An electron in an island with two mirror planes and 11 facets

In nm, the crystal is cut out by z ≥ 0, x ≤ 4, y ≤ 4, x + y ≤ 5 and y + 2z ≤ 11, with their images under sign changes of x and y. Bound the lowest eigenvalue λ of the continuum −∇² with hard walls, and the confinement energy 38.1λ/m meV for an effective mass of m = 0.1 electron masses.

Bounds are rounded outwards (lower ones down, upper ones up). Gaps, percentages and energies in meV come from the printed bounds.

facet | copies | corners | area | distance from (0, 0, 5/2) | copies×area/distance
z = 0 | 1 | (−4, −1, 0), (−1, −4, 0), (1, −4, 0), (4, −1, 0), (4, 1, 0), (1, 4, 0), (−1, 4, 0), (−4, 1, 0) | 46 | 5/2 | 92/5
x = 4 | 2 | (4, −1, 0), (4, 1, 0), (4, 1, 5), (4, 0, 11/2), (4, −1, 5) | 21/2 | 4 | 21/4
y = 4 | 2 | (−1, 4, 0), (−1, 4, 7/2), (1, 4, 7/2), (1, 4, 0) | 7 | 4 | 7/2
x + y = 5 | 4 | (4, 1, 0), (1, 4, 0), (1, 4, 7/2), (4, 1, 5) | 51√2/4 | 5√2/2 | 102/5
y + 2z = 11 | 2 | (−4, 1, 5), (−4, 0, 11/2), (4, 0, 11/2), (4, 1, 5), (1, 4, 7/2), (−1, 4, 7/2) | 23√5/2 | 6√5/5 | 115/6

The volume is 115/3 + 28 + 56/3 + 85 + 46 = 216, and a ball of that volume has a lower level (Faber–Krahn), so λ ≥ 0.7123. A trial state that is constant on scaled copies of the surface gives λ ≤ π²Σ(area/distance)/(3×volume) ≈ π²×66.717/(3×216.00), at most 1.017.

The section at height z has the area S = 46 for 0 ≤ z ≤ 7/2, −24 + 48z − 8z² for 7/2 ≤ z ≤ 5 and 176 − 32z for 5 ≤ z ≤ 11/2. By Faber–Krahn in the plane it costs at least V = (2.4048255…)²π/S, so the lowest level of −f″ + Vf is a lower bound. With each slab's least V, integrate −f″ + Vf = 0.738f downwards from f(11/2) = 0:

down to z | largest S | V ≥ | −f′/f
5.25 | 8.000 | 2.27 | 4.13
5 | 16.00 | 1.13 | 2.09
4.75 | 23.50 | 0.773 | 1.38
4.5 | 30.00 | 0.605 | 0.999
4.25 | 35.50 | 0.511 | 0.753
4 | 40.00 | 0.454 | 0.573
3.75 | 43.50 | 0.417 | 0.430
3.5 | 46.00 | 0.394 | 0.310
3.25 | 46.00 | 0.394 | 0.207
3 | 46.00 | 0.394 | 0.115
2.75 | 46.00 | 0.394 | 0.027
2.5 | 46.00 | 0.394 | −0.059
2.25 | 46.00 | 0.394 | −0.148
2 | 46.00 | 0.394 | −0.243
1.75 | 46.00 | 0.394 | −0.352
1.5 | 46.00 | 0.394 | −0.481
1.25 | 46.00 | 0.394 | −0.646
1 | 46.00 | 0.394 | −0.874
0.75 | 46.00 | 0.394 | −1.23
0.5 | 46.00 | 0.394 | −1.91
0.25 | 46.00 | 0.394 | −3.85
0 | 46.00 | 0.394 | −134

With no node, λ ≥ 0.738. Among states even under x → −x and y → −y, Liu's Crouzeix–Raviart bound (11970 faces) puts the first two levels above 0.759 and 1.64. Given the second, Lehmann–Goerisch turns each Ritz upper bound into a lower one, here with polynomials on 89 tetrahedra:

degree | functions | lower | upper | gap/upper | time
2 | 109 | 0.807 | 0.846 | 4.6% | 30 ms
3 | 377 | 0.8259 | 0.8270 | 0.13% | 60 ms
4 | 906 | 0.82641 | 0.82654 | 0.016% | 0.1 s
6 | 3103 | 0.826476 | 0.826492 | 0.0019% | 0.8 s

With 0.826476 ≤ λ ≤ 0.826492, the energy is 314.887 to 314.894 meV, of which Faber–Krahn proves 86% and the slices 89%. The lowest level that is odd under x → −x lies in [1.42362, 1.42422], by the same method, so it is 227.50 to 227.75 meV higher. The lowest level that is odd under y → −y lies in [1.52379, 1.52460], by the same method, so it is 265.67 to 265.99 meV higher.